Seven quantum particles joined as a network of 12 bonds: bounds from springs

Seven distinguishable particles of mass 1 move in the three-dimensional continuum at zero total momentum. They are bonded along 12, 13, 14, 16, 23, 24, 27, 34, 35, 45, 46, 47, and H = Σpᵢ²/2mᵢ + Σ_bonds v(r), with ħ = 1. Bound the ground-state energy E for v = √r and v = r.

Bounds are rounded outwards (lower ones down, upper ones up), and the constants in their formulas in the safe direction. Percentages come from the printed numbers.

If the kinetic energy is at least Σap², with each p conjugate to its bond, then E is at least the sum of the lowest levels e(a) of ap² + v. The naive split divides each particle's 1/2m equally among its bonds. Any springs kr²/2 on the bonds give a split that wastes nothing: if their ground state has ⟨r²⟩ = (3/2)D on a bond, then a = kD²/2 and p = Σₗ⟨rₗ·r⟩pₗ/⟨r²⟩ (optimized Hall–Post). In the tables D, a and e are rounded down in turn, and sums count each bond of a row. For k = 1 the normal modes' z = ω² solve (z − 3)(z − 7)(z² − 7z + 9)² = 0, and are 1.70, 1.70, 3, 5.30, 5.30, 7, so Σω = ΣD ≈ 11.59.
bonds | naive a | D | a
12, 13, 23 | 1/8 + 1/8 = 1/4 | 0.92450 | 0.42735
14, 24, 34 | 1/8 + 1/12 = 5/24 | 0.84535 | 0.35730
16, 27, 35 | 1/8 + 1/4 = 3/8 | 1.06286 | 0.56483
45, 46, 47 | 1/12 + 1/4 = 1/3 | 1.03025 | 0.53070

For v = √r, scaling gives e(a) ≥ 1.83339 a^(1/5). The best springs obey k ∝ 1/D^(3/4), solved by iteration (0.06 s) and rounded.
bond | naive e | e at k = 1 | tuned k | D | a | e
12 (×3) | 1.389 | 1.54671 | 0.93 | 0.95876 | 0.42743 | 1.54677
14 (×3) | 1.339 | 1.49231 | 1 | 0.87387 | 0.38182 | 1.51226
16 (×3) | 1.506 | 1.63545 | 0.81 | 1.15887 | 0.54390 | 1.62315
45 (×3) | 1.471 | 1.61519 | 0.83 | 1.11962 | 0.52022 | 1.60876
Summing over bonds gives E ≥ 17.115 (naive), 18.86898 (k = 1) and 18.87282 (tuned k). Parabolas α + 0.239 kr²/2 that touch v lie above it, so envelope theory gives Σα + (3/2)Σω ≤ 11.975 + 16.351 × √0.239, and E ≤ 19.969. A Gaussian with variances sD has ⟨H⟩ ≤ 4.0877/s + 14.883 s^(1/4), so E ≤ 18.958 at s = 1.08. Write it as exp(−ρ²/4s). Any function of this hyperradius ρ sees at most −0.90838∇² + 7.3020 √ρ in 18 dimensions, the operator that reproduces those terms, so E ≤ 18.940.
Thus 18.87282 ≤ E ≤ 18.940. Relative to the best upper bound, the three splits fall short by 9.6%, 0.37% and 0.35%, and the envelope misses by 5.4%. Tuning the springs closes 5% of the gap left at k = 1.

For v = r, scaling gives e(a) ≥ 2.3381 a^(1/3). The best springs obey k ∝ 1/√D, solved by iteration (0.06 s) and rounded.
bond | naive e | e at k = 1 | tuned k | D | a | e
12 (×3) | 1.472 | 1.76112 | 0.96 | 0.94436 | 0.42807 | 1.76211
14 (×3) | 1.386 | 1.65910 | 1 | 0.86275 | 0.37216 | 1.68179
16 (×3) | 1.686 | 1.93272 | 0.88 | 1.12048 | 0.55240 | 1.91843
45 (×3) | 1.621 | 1.89298 | 0.89 | 1.08465 | 0.52352 | 1.88440
Summing over bonds gives E ≥ 18.495 (naive), 21.73776 (k = 1) and 21.74019 (tuned k). Parabolas α + 0.841 kr²/2 that touch v lie above it, so envelope theory gives Σα + (3/2)Σω ≤ 7.673 + 16.744 × √0.841, and E ≤ 23.029. A Gaussian with variances sD has ⟨H⟩ ≤ 4.18581/s + 19.1523 √s, so E ≤ 21.803 at s = 0.576. Functions of its hyperradius see at most −0.930180∇² + 4.57735 ρ in 18 dimensions, so E ≤ 21.789.
Thus 21.74019 ≤ E ≤ 21.789. Relative to the best upper bound, the three splits fall short by 15%, 0.24% and 0.22%, and the envelope misses by 5.7%. Tuning the springs closes 5% of the gap left at k = 1.